Two electrons in a prolate quantum dot

Two electrons in a trap with frequencies 1.5, 1.5 and 1 have the relative Hamiltonian H = p² + ¼[2.25(x² + y²) + z²] + λ/r on ℝ³, in oscillator units, with λ = 4. E₁ ≤ E₂ ≤ … are its singlet levels that are odd in z, with angular momentum 1 about that axis.

Bounds, including ρ, are rounded outwards (lower ones down, upper ones up). Gaps come from the printed numbers.

At λ = 0, the levels (i + ½) + 1.5(j + 1), with i odd and j = 1, 3, …, begin with 4.5 at (1, 1), 6.5 at (3, 1), 7.5 at (1, 3), 8.5 at (5, 1) and 9.5 at (3, 3). The tangent 4/r ≥ 6/2.64 − 2r²/2.64³ takes 0.4348 off each squared trap frequency, leaving modes 0.7518 and 1.3473. So E₁ ≥ 6.095 from 2.2727 + 1.5 × 0.7518 + 2 × 1.3473 and E₂ ≥ 7.598 from 2.2727 + 3.5 × 0.7518 + 2 × 1.3473.

Trial functions are rᵏ Y(l, m = 1) exp(−0.3r²), with θ the angle from the z axis and |l| ≤ k ≤ D. H sends rᵏ to [l(l + 1) − k(k + 1)]rᵏ⁻² + λrᵏ⁻¹ + (1.2k + 1.8)rᵏ + (0.2025 − 0.3125 cos²θ)rᵏ⁺², and between l = 2, 4 and 6, cos²θ has diagonal 3/7, 37/77, 27/55 and couplings √(8/147) and √(280/4719).

Levels rise with λ, and if Eₙ₊₁ ≥ ρ, a state with mean η < ρ and variance σ² proves Eₙ ≥ η − σ²/(ρ − η). So start from E₅ ≥ 9.5, and raise λ while the Ritz value of E₄ (D = 28) stays under that.
λ | Ritz values just below η | η − σ²/(ρ − η) | from here on
2.8 | 5.77, 7.56, 8.62 | 9.4420 − (2.2×10⁻¹⁶)/(9.5 − 9.4420) | E₄ ≥ 9.441

At λ = 4, take ρ = 9.441. On the lowest three Ritz vectors, each negative eigenvalue μ of H − ρ against (H − ρ)² gives one of Lehmann's lower bounds ρ + 1/μ, from E₃ down. E₁'s gap is relative to its Coulomb shift 1.78.
D | functions | E₃ | E₂ | E₁ | σ² for E₁ | gap | time
4 | 4 | [7.78, 9.28] | [6.50, 8.29] | [6.254, 6.291] | 0.044 | 2.1% | 7 ms
6 | 9 | [8.87, 9.10] | [7.944, 8.020] | [6.27824, 6.27918] | 0.0028 | 0.053% | 10 ms
8 | 16 | [9.061, 9.080] | [7.9869, 7.9935] | [6.278681, 6.278718] | 0.00011 | 0.0021% | 10 ms
12 | 36 | [9.078135, 9.078172] | [7.991951, 7.991964] | [6.278703927, 6.278703955] | 8.6×10⁻⁸ | 1.6×10⁻⁶% | 20 ms
For E₁ alone, ρ = 7.598 would have served too. E₁'s trial state has weights 0.9299, 0.0676, 0.0024 in l = 2, 4, 6, and under 0.0001 in each other l.